The H–Al spin correlation in HAlO from energy bounds alone

HAlO is linear, in the order H–Al–O along z. It has Al–H = 1.57 Å and Al–O = 1.60 Å. Ĥ is the Coulomb Hamiltonian of 10 electrons (12 more are frozen) in 9 orbitals: 5σ² 6σ² 7σ² 2π⁴ of Hartree–Fock (RHF) in cc-pVDZ, and the 4 virtual combinations closest to the STO-3G space. Its rounded integrals define a finite-basis problem, not the continuum one. Energies are in mEh, with totals counted from E(RHF) = −317.315 Eh. The Fock levels are 5σ −1162 (85% on O), 6σ −565 (51% on H), 7σ −445 (75% on O), 2π −397 (86% on O), 3π 228 (86% on Al), 8σ 230 (58% on Al) and 9σ 725 (68% on Al). Percentages are uncertified weights of orbitals on atoms and, below, of vectors in excitations i → a of the RHF determinant (only the largest are listed).

ψ is the lowest of 1436 ¹A₁ states (in C₂v), and A is the H–Al spin correlation, the scalar product of the valence spins on the two atoms. Operators are projected on these states. Atomic orbitals are the valence STO-3G functions, projected on the active orbitals and Löwdin-orthogonalized. Enclose ⟨A⟩ in ψ from the concavity of the lowest energy of Ĥ + λA, using a sharp floor under the second level and these trial states, found anew at each λ in fixed orbitals: configuration interaction truncated by excitation rank. Bounds are rounded outwards. Widths are taken from the printed bounds; other table entries, intermediate steps and diagnostics use unrounded values.

As exceptions, the worked example's bounds on ⟨A⟩, its δ, each λ* and ratios quoted in the text come from the printed numbers. The Ritz bound U is rounded up, and Temple's L down.

The RHF value is −0.355. A's spectrum lies between A₋ = −1.5 and A₊ = 0.75. With ψ as a trial state, the lowest ¹A₁ level of Ĥ + λ(A + 0.35) obeys E₀(λ) ≤ E₀(0) + λ(⟨A⟩ + 0.35). So ⟨A⟩ is enclosed by a Ritz bound U ≥ E₀(0) and Temple's L = E − σ²/(β − E) ≤ E₀(±λ), where E and σ are a trial state's mean energy and spread. β is the second level (at λ = 0, 89% 2π → 3π) rounded down, and is proved by an untimed Cholesky factorization after lifting the lowest state. λ is in mEh.

CISDT (298 functions) has U = −83.3. At λ = 200, L = −110.71 − 115.77²/(144 + 110.71) ≈ −163.4, so ⟨A⟩ ≥ −0.35 + (−163.4 + 83.3)/200 ≈ −0.76. At λ = −200, L = −79.76 − 67.785²/(201 + 79.76) ≈ −96.2, so ⟨A⟩ ≤ −0.35 + (−83.3 + 96.2)/200 ≈ −0.28.
λ | E | σ | β | L | ⟨A⟩
−1000 | −239.8 | 161 | −37 | −367.7 | ≤ −0.06
−500 | −112.9 | 89.3 | 137 | −144.9 | ≤ −0.22
−200 | −79.8 | 67.8 | 201 | −96.2 | ≤ −0.28
−100 | −78.7 | 70.8 | 199 | −96.8 | ≤ −0.21
−50 | −80.3 | 74.8 | 195 | −100.6 | ≤ 0.00
0 | −83.3 | 80.4 | 189 | −107.1 | –
50 | −87.9 | 87.5 | 180 | −116.5 | ≥ −1.02
100 | −94.0 | 95.9 | 170 | −128.8 | ≥ −0.81
200 | −110.7 | 116 | 144 | −163.4 | ≥ −0.76
500 | −195.8 | 191 | 26 | −360.7 | ≥ −0.91
1000 | −426.9 | 334 | −252 | −1063.5 | ≥ −1.34

Summed over excited states, the uncertified curvature −E₀″(0) is χ = 2×0.112²/314 (46% 7σ → 8σ) + 2×0.269²/628 (48% 6σ 2π → 3π 8σ) + 2×0.154²/983 (23% 6σ² → 8σ²) + 2×0.158²/1032 (23% 6σ → 9σ) + … ≈ 0.000660. If the uncertainty δ = U − L(0) = 23.8 and χ stayed constant, ±λ would give a width of 2δ/λ + χλ, which is least, 0.35, at λ* = √(47.6/0.000660) ≈ 270. Of the actual 0.48, rounding aside, about 66% comes from the errors of L, 28% from curvature and the rest from the error of U. Upper bounds E cannot replace L: doing so at λ = ±10 would claim [−0.4291, −0.4231], and miss the true −0.4345.

For each trial space, trying round λ in a range set by λ*, the excitation gap and A's spread, and with the width in units of 0.0798, the distance from RHF's −0.3547 to the uncertified true −0.4345:
trial | dimension | ms each | δ | λ* | best λ tried | lower | upper | width
RHF | 1 | <0.1 | 600 | 1300 | 200, −500 | A₋ | A₊ | 28
CISD | 78 | 1 | 81 | 500 | 200, −500 | −1.06 | −0.07 | 12
CISDT | 298 | 6 | 24 | 270 | ±200 | −0.76 | −0.28 | 6.0
CISDTQ | 751 | 61 | 6.4 | 140 | ±100 | −0.55 | −0.34 | 2.6
CISDTQ5 | 1163 | 210 | 0.50 | 39 | ±50 | −0.464 | −0.409 | 0.69
CISDTQ56 | 1380 | 350 | 0.079 | 15 | ±20 | −0.446 | −0.424 | 0.28

From CISDT to CISDTQ56, δ shrinks 300-fold and the width 22-fold. The RHF value, −0.3547, is first excluded by CISDTQ5, and CISDTQ56 proves that correlation in this space lowers ⟨A⟩ by 0.069 to 0.092. ⟨A⟩ is negative, as CISD is the first to prove.

Varying Al–O, with new orbitals but λ kept near its best value above, CISDTQ56 gives:
Al–O | RHF value | β − U | δ | λ | lower | upper
1.40 Å | −0.355 | 339 | 0.042 | ±10 | −0.445 | −0.430
1.60 Å | −0.355 | 275 | 0.079 | ±20 | −0.446 | −0.424
1.90 Å | −0.347 | 200 | 0.11 | ±20 | −0.430 | −0.403
2.20 Å | −0.332 | 142 | 0.033 | ±10 | −0.386 | −0.371
2.60 Å | −0.328 | 88 | 0.0011 | ±10 | −0.3680 | −0.3617